Density-matrix conditions for o-xylylene in the Pariser–Parr–Pople model

The molecule is C₈H₈, with the SMILES C=C1C=CC=CC1=C. Its eight carbons, numbered in that order, have one π orbital each, and the eight bonds are 1–2–…–8 and 2–7. The Hamiltonian is H = −Σ tᵢⱼhᵢⱼ + U Σ nᵢ↑nᵢ↓ + Σ Vᵢⱼ(nᵢ − 1)(nⱼ − 1), where hᵢⱼ = Σσ (c†ᵢσ cⱼσ + h.c.) hops along a bond. The hopping tᵢⱼ is 2.2 eV on 2–3, 2–7, 4–5 and 6–7, and 2.6 eV on the other bonds, with U = 11.26 eV. The geometry is idealized as flat, with bonds of 1.4 Å, regular rings and radial bonds from the rings. The last sum has each pair of atoms once. At r Å apart, Vᵢⱼ is Ohno's form U/√(1 + (Ur/14.4)²) rounded to 0.01 eV, which at the shortest distances gives 7.59 eV at 1.40 Å, 5.25 eV at 2.425 Å and 4.68 eV at 2.80 Å.

We bound E₀, the lowest energy of this finite lattice model with eight π electrons and any spin, by minimizing ⟨H⟩ under conditions that every two-electron density matrix obeys. The dual solutions are verified in interval arithmetic.

Bounds are rounded outwards (lower ones down, upper ones up). Gaps, gains and their percentages come from the printed numbers.

The Hückel levels are ±5.174, ±3.144, ±2.974 and ±0.944 eV, so eight free electrons close a shell below a gap of 1.888 eV. The best determinant found, which breaks spin symmetry with |n↑ − n↓| up to 0.38, gives E₀ ≤ −16.380 eV and a Lanczos vector of spin 0 over 4900 determinants gives E₀ ≤ −17.645 eV, a correlation energy of 1.265 eV.

Averaged over spin rotations and the symmetry (1↔8, 2↔7, 3↔6, 4↔5), the one- and two-electron density matrices have 580 distinct entries, which fix ⟨H⟩ and are tied by ⟨Σnᵢ⟩ = 8 and ⟨c†c(Σnᵢ − 8)⟩ = 0. Condition D asks for ⟨A†A⟩ ≥ 0 for every combination A of products cc, which gives blocks of 36 singlet and 28 triplet pairs. Alone, it lets all 28 electron pairs take the ground state of two electrons with the one-body terms divided by 7, after the products of charges are expanded. That energy is at least −7.7598 eV for a singlet and −7.7035 eV for a triplet, so E₀ ≥ 153.18 + 28×(−7.7598) = −64.0944 eV. This puts 4.30 electrons in one orbital.

Q does the same for c†c†, and G for c†c less a constant, with 64 charge and 64 spin operators. T1 and T2 ask for ⟨A†A + AA†⟩ ≥ 0 with A made of ccc or of c†cc, in which three-electron terms cancel; T2 has 512 spin-½ and 224 spin-3/2 operators. Symmetry splits the blocks further.

conditions | largest block | seconds | E₀ ≥ | gap/correlation energy
DQ | 20 | 0.5 | −36.281 | 1473%
DG | 32 | 1.5 | −17.853 | 16%
DQG | 32 | 1.7 | −17.828 | 14%
DQG + T1 | 84 | 4.8 | −17.709 | 5.1%
DQG + T2 terms within a bond | 32 | 1.7 | −17.828 | 14%
DQG + T2 terms on any two atoms | 88 | 2.8 | −17.778 | 11%
DQG + T1 + T2 | 256 | 47 | −17.677 | 2.5%

The optima found violate the missing conditions by these lowest eigenvalues, for A with a unit vector of coefficients over distinct products of spin orbitals.

optimum | Q (singlet, triplet) | G (charge, spin) | T1 (spin ½, 3/2) | T2 (spin ½, 3/2)
D | −2.3, −2.3 | −9.3, −13 | −2.9, −2.9 | −13, −13
DQ | imposed | −3.0, −2.1 | −0.50, −0.50 | −3.0, −2.1
DG | −0.022, −0.0052 | imposed | −0.025, −0.012 | −0.032, −0.018
DQG | imposed | imposed | −0.013, −0.010 | −0.020, −0.012
DQG + T1 | imposed | imposed | imposed | −0.0032, −0.0013

A most violated T2 operator at the DQG optimum has 0.5%, 28.6% and 70.9% of its weight on one, two and three atoms. Of the 0.151 eV that T1 and T2 gain together, T1 alone brings 79% and T2 within bonds 0%. Taking one block out of DQG lowers its unrounded bound (in eV) by 13.645 for G's charge block, 0.248 for G's spin block, 0.019 for D's singlets, 0.019 for Q's singlets, 0.002 for D's triplets and 0.002 for Q's triplets. Some of the uncertified optimal moments compare with the symmetry-averaged trial state's as follows.

moment | DQ | DQG | all five | trial state
⟨n₁↑n₁↓⟩ | 0.000 | 0.148 | 0.154 | 0.156
⟨n₂↑n₂↓⟩ | 0.000 | 0.188 | 0.196 | 0.198
⟨n₃↑n₃↓⟩ | 0.000 | 0.176 | 0.183 | 0.185
⟨n₄↑n₄↓⟩ | 0.000 | 0.179 | 0.186 | 0.187
⟨h₁₂⟩ | 0.000 | 1.577 | 1.608 | 1.618
⟨h₂₃⟩ | 0.000 | 0.739 | 0.710 | 0.701
⟨h₂₇⟩ | 0.000 | 0.676 | 0.662 | 0.657
⟨h₃₄⟩ | 0.000 | 1.605 | 1.636 | 1.646
⟨h₄₅⟩ | 0.000 | 0.814 | 0.785 | 0.777
⟨S₁·S₂⟩ | 0.000 | −0.380 | −0.377 | −0.378
⟨S₂·S₃⟩ | 0.000 | −0.102 | −0.081 | −0.075
⟨S₂·S₇⟩ | 0.000 | −0.072 | −0.069 | −0.067
⟨S₃·S₄⟩ | 0.000 | −0.375 | −0.375 | −0.377
natural occupation 3 | 1.000 | 1.941 | 1.945 | 1.947
natural occupation 4 | 1.000 | 1.814 | 1.839 | 1.848
natural occupation 5 | 1.000 | 0.186 | 0.161 | 0.152
natural occupation 6 | 1.000 | 0.059 | 0.055 | 0.053

As the electron number N varies, the first three rungs give these lower bounds.

N | best determinant | trial spin | E₀ ≤ | DQ | DG | DQG | last gap/correlation energy
6 | −14.257 | 0 | −15.204 | −21.186 | −15.442 | −15.385 | 19%
7 | −18.311 | 1/2 | −19.199 | −31.099 | −19.721 | −19.620 | 47%
8 | −16.380 | 0 | −17.645 | −36.281 | −17.853 | −17.828 | 14%
9 | −7.051 | 1/2 | −7.939 | −19.839 | −8.662 | −8.360 | 47%
10 | 8.263 | 0 | 7.316 | 1.334 | 6.751 | 7.135 | 19%